Zero-point energy of ¹¹B²⁸Si⁻ from local energies

The ³Π state of ¹¹B²⁸Si⁻, not rotating and with electron spin ignored, is modelled in cm⁻¹ on the whole line by

H = −5.462 d²/dx² + V, V = 28830y² + 600y³ + 600y⁴, y = 1 − e⁻ˣ < 1.

Here x = 1.6(r − 1.875) for a bond length r in Å, and the reduced mass 7.9004 u gives the kinetic coefficient K = 5.462. V was fitted to CCSD(T)/def2-TZVPPD energies from 1.61 to 2.28 Å (rms error 6 cm⁻¹ about its unrounded minimum) and made to keep a single well outside that range; the rounded numbers define H.

Enclose the lowest eigenvalue E₀, and test the spectroscopic formulas for ¹¹B²⁸Si⁻ against it. All claims are about this model, not about experiment.

Bounds, including any figure marked "at least", are rounded outwards (lower ones down, upper ones up). Slacks and percentages come from the printed numbers.

Expanding, V = 28830(x² − 0.9792x³ + 0.5729x⁴ + …). Perturbation theory then gives levels Y₀₀ + ωₑ(v + ½) − ωₑxₑ(v + ½)², with ωₑ = 2√(5.462·28830) = 793.648436, ωₑxₑ = 5.125416 and Dunham's constant Y₀₀ = 0.027901.

A Morse curve D(y − η)² has levels (2v + 1)√(KD)(1 − η) − K(v + ½)². With D = 28692 and η = −0.00011, V minus that curve is about −0.0003472 − 6.312y + 138y² + 600y³ + 600y⁴, which is at least −0.07 (lowest at y = 0.020). So

E₀ ≥ √(5.462·28692)·1.00011 − 5.462/4 − 0.07 ≥ 394.4.

For A = d/dx + W(y), H = K A†A + U with U = V − KW² + K(1 − y)dW/dy, so E₀ ≥ min U. A linear W repeats the Morse comparison. A term wy² in W would cancel the 600y³ at w ≈ 0.756, and keeps U bounded below for |w| < √(600/5.462) = 10.5. Take

W = −0.4896 + 72.657y + 0.755y²,
U ≈ 395.5432 − 0.006913y − 8.324y² + 0.7527y³ + 596.9y⁴.

U has minima 395.5144 at y = −0.084 and 395.5141 at y = 0.083, so E₀ ≥ 395.514. That removes 95% of the Morse bound's slack. It is still 0.056 under the best upper bound below, 395.570386. In an uncertified grid solution the discarded K⟨A†A⟩ accounts for 2.2×10⁻⁵ cm⁻¹, and the rest is the mean of U above the bound.

From above, take φ = exp(−72.22x − 72.7e⁻ˣ). Integrating by parts, 145.4⟨yⁿ⁺¹⟩ = (0.96 − n)⟨yⁿ⟩ + n⟨yⁿ⁻¹⟩, so ⟨y⟩ = 0.006602, ⟨y²⟩ = 0.00687576273, ⟨y³⟩ = 4.1638×10⁻⁵ and ⟨y⁴⟩ = 0.00014128. The kinetic energy is 5.462·72.22/2, and

E₀ ≤ ⟨H⟩ ≈ 197.232820 + 198.228240 + 0.024983 + 0.084769, at most 395.57082.

The local energy Hφ/φ ≈ 395.83 − 15.88y − 38.25y² + 600y³ + 600y⁴ has variance σ² = 0.80426. Also V ≥ 28700(y + 0.0002)² − 1, which puts E₁ above 1174. Temple's inequality, E₀ ≥ ⟨H⟩ − σ²/(E₁ − ⟨H⟩), then lowers ⟨H⟩ by 0.80426/(1174 − 395.57082) ≈ 0.001033, to E₀ ≥ 395.56977.

Now multiply φ by a polynomial F(y). Any positive ψ gives Barta's bound E₀ ≥ min Hψ/ψ, which is the factorization with W = −ψ′/ψ; a linear program chooses F for it. Temple's bound uses the F of lowest energy (Ritz's). Each slack is the distance below 395.570386, relative to the anharmonic shift |E₀ − ωₑ/2| = 1.25.

degree ≤ | Barta | slack | Temple | slack | Ritz (upper) | time
0 | 322.3 | 5860% | 395.56977 | 0.049% | 395.57082 | 200 ms
2 | 394.87 | 56% | 395.56989 | 0.040% | 395.57065 | 400 ms
4 | 395.46 | 8.8% | 395.570382 | 0.00032% | 395.570386 | 400 ms
6 | 395.5683 | 0.17% | 395.570385 | 8.0×10⁻⁵% | 395.570386 | 700 ms
8 | 395.570301 | 0.0068% | 395.570385 | 8.0×10⁻⁵% | 395.570386 | 1.2 s

Barta's certificate for degree ≤ 6 is F = 1 + 0.0097433y + 0.024047y² − 0.23243y³ − 0.3663y⁴ − 0.284y⁵. Its local energy dips to 395.56839 at y = −0.161, 395.56836 at y = −0.009 and 395.56835 at y = 0.127, while φ has an rms width of 0.083 in y. Sturm's theorem shows that neither F nor (H − 395.5683)(Fφ)/φ has a root with y ≤ 1.

Barta's bound passes Temple's for φ alone at degree 8. For ¹¹B²⁸Si⁻ the best enclosure is 395.570385 ≤ E₀ ≤ 395.570386 cm⁻¹. Hence ωₑ/2 = 396.82 is too high by at least 1.2, ωₑ/2 − ωₑxₑ/4 = 395.5429 is too low by at least 0.027 and ωₑ/2 − ωₑxₑ/4 + Y₀₀ = 395.570765 is too high by at least 0.00037.

Gaps and ratios use the printed bounds unless stated. Intermediate decimals and uncertified values are each rounded from full precision. The final lower bound is the table's at degree 6, and the worked certificates are lower rungs.